A sum of squares for a compass model in a field on an infinite stub chain

Each site has a spin ½ with Pauli matrices X, Y, Z, and a string is a product of these. H is the sum of h over all shifts of the site numbers by multiples of 3. Enclose the ground-state energy per cell, e₀, for
  (a) h = 4Z₁Z₂ + Y₁Y₃ + X₃X₄ − Y₁ − 2Y₂ − Y₃
  (b) h = −2X₁X₂ − Y₁Y₃ − 2Z₃Z₄ − Y₁ − Y₂ − 2Y₃

Bounds are rounded outwards (lower ones down, upper ones up). Unless stated otherwise, percentages come from the rounded numbers as printed.

(a) Giving each term its own lowest eigenvalue, e₀ ≥ −10. The aim is to write the energy as a constant plus squares A†A, whose means cannot be negative. H is unchanged by shifts. Average the ground state over them, and write ≃ between operators that then have equal means. In A†A, two strings with real coefficients leave a cross term only if they commute, and a relative factor i reverses that. Take
  A₁ = 9 + 9Z₄Z₅ − 4Y₅ + iX₄Z₅ + 2iX₃Y₄Z₅
    A₁†A₁ = 183 + 162Z₄Z₅ − 72Y₅ − 18Y₄ + 36X₃X₄ + 8X₄X₅ + 16X₃Y₄X₅ ≃ 183 + 162Z₁Z₂ − 72Y₂ − 18Y₁ + 36X₃X₄ + 8X₁X₂ + 16X₃Y₄X₅
  A₂ = 3 + 4Y₁Y₃ − 4Y₁ − 2Y₃ − iZ₁X₂ − 2iY₁Z₃X₄
    A₂†A₂ = 50 + 40Y₁Y₃ − 40Y₁ − 44Y₃ + 8X₁X₂Y₃ + 16X₃X₄ − 8X₁X₂ − 8Y₁X₃X₄
  A₃ = 1 + 4X₃X₄ + Y₁ − 2iZ₃X₄ − 2iZ₄X₅ + iY₁Z₃X₄
    A₃†A₃ = 27 + 8X₃X₄ − 2Y₁ + 8Y₁X₃X₄ − 16Y₃ − 16X₃Y₄X₅ + 8Y₁Y₃
  A₄ = 6Z₁ + 6Z₂ + 4iX₂ − iX₁Y₃
    A₄†A₄ = 89 + 72Z₁Z₂ + 12Y₁Y₃ − 48Y₂ − 8X₁X₂Y₃
Let W = A₁†A₁ + A₂†A₂ + A₃†A₃ + A₄†A₄, and compare it with the energy term by term:
operator | coefficient in W | in 60h
Z₁Z₂ | 162 + 72 = 234 | 240
Y₁Y₃ | 40 + 8 + 12 = 60 | 60
X₃X₄ | 36 + 16 + 8 = 60 | 60
Y₁ | −18 − 40 − 2 = −60 | −60
Y₂ | −72 − 48 = −120 | −120
Y₃ | −44 − 16 = −60 | −60
X₁X₂ | 8 − 8 = 0 | 0
X₃Y₄X₅ | 16 − 16 = 0 | 0
X₁X₂Y₃ | 8 − 8 = 0 | 0
Y₁X₃X₄ | −8 + 8 = 0 | 0
1 | 183 + 50 + 27 + 89 = 349 | 0
So 60h ≃ W − 349 + 6Z₁Z₂. As ⟨W⟩ ≥ 0 and no string's mean exceeds 1 in size, e₀ ≥ (−349 − 6)/60 = −71/12 ≥ −5.9167.

For an upper bound, start from the state with Y₁ = Y₂ = Y₃ = 1, repeated every three sites. With c = cos θ and s = sin θ, U = exp(iθG/2) has U†PU = cP + i·sPG if P anticommutes with G. Apply U, with all its repeats, in turn for
  G = X₁Z₂, c₁ = 3/5, s₁ = 4/5
  G = X₃Z₄, c₂ = 4/5, s₂ = −3/5
Only products of the fixed strings have nonzero means in the starting state, so ⟨Z₁Z₂⟩ = −s₁ = −4/5, ⟨Y₁Y₃⟩ = c₁c₂² = 48/125, ⟨X₃X₄⟩ = c₁s₂ = −9/25, ⟨Y₁⟩ = c₁c₂ = 12/25, ⟨Y₂⟩ = c₁ = 3/5, ⟨Y₃⟩ = c₂ = 4/5. This gives ⟨h⟩ = 4·(−4/5) + 48/125 − 9/25 − 12/25 − 2·(3/5) − 4/5 = −5.656.

Hence −5.9167 ≤ e₀ ≤ −5.656, a gap of 4.6% of the trial energy's depth below the spectrum's mean (at 0). A ring of 12 sites gives −5.720 (uncertified). Of the unrounded lower bound's slack in that ring, in shares rounded to add up, the squares in turn hold 11%, 35%, 29%, 16%, and the leftover terms 9%.

(b) Term by term, e₀ ≥ −9. Average as before. Take
  A₁ = 9 − 4Z₃Z₄ − 6X₄X₅ − 7Y₄
    A₁² = 182 − 72Z₃Z₄ − 108X₄X₅ − 126Y₄ ≃ 182 − 72Z₃Z₄ − 108X₁X₂ − 126Y₁
  A₂ = 7Y₁Y₃ − 6Z₃Z₄ − 6Y₁ + 2Y₃ − 4iX₃Z₄ − 4iY₁X₃Z₄
    A₂†A₂ = 157 − 132Y₃ + 60Y₁ − 72Z₃Z₄ − 72Y₁Y₃
  A₃ = 2 − X₁X₂ − 2Y₂
    A₃² = 9 − 4X₁X₂ − 8Y₂
Let W = A₁² + A₂†A₂ + 9A₃²:
operator | in W | in 72h
X₁X₂ | −108 + 9·(−4) = −144 | −144
Y₁Y₃ | −72 | −72
Z₃Z₄ | −72 − 72 = −144 | −144
Y₁ | −126 + 60 = −66 | −72
Y₂ | 9·(−8) = −72 | −72
Y₃ | −132 | −144
1 | 182 + 157 + 9·9 = 420 | 0
So 72h ≃ W − 420 − 6Y₁ − 12Y₃. Thus e₀ ≥ (−420 − 6 − 12)/72 = −73/12 ≥ −6.0834.

For an upper bound, take the state (unnormalized, with Z = 1 on ↑), repeated every three sites:
  −3i|↑↑↑⟩ + 6|↑↑↓⟩ + 4|↑↓↑⟩ + 2i|↑↓↓⟩ + 2|↓↑↑⟩ + 4i|↓↑↓⟩ + 6i|↓↓↑⟩ − 3|↓↓↓⟩ on sites 3, 4 and 5, with ⟨Y₃⟩ = 12/13, ⟨Y₄⟩ = 48/65, ⟨Y₅⟩ = 4/5, ⟨Z₃Z₄⟩ = 5/13, ⟨X₄X₅⟩ = 36/65
A term's mean is the product of its parts' means in the blocks. This gives ⟨h⟩ = −2·(36/65) − (48/65)·(12/13) − 2·(5/13) − 48/65 − 4/5 − 2·(12/13) = −5022/845 ≤ −5.9431.

Hence −6.0834 ≤ e₀ ≤ −5.9431, a gap of 2.4% of the trial energy's depth below the spectrum's mean (at 0). A ring of 12 sites gives −5.963. The squares hold 29%, 26%, 20%, and the leftover terms 25%.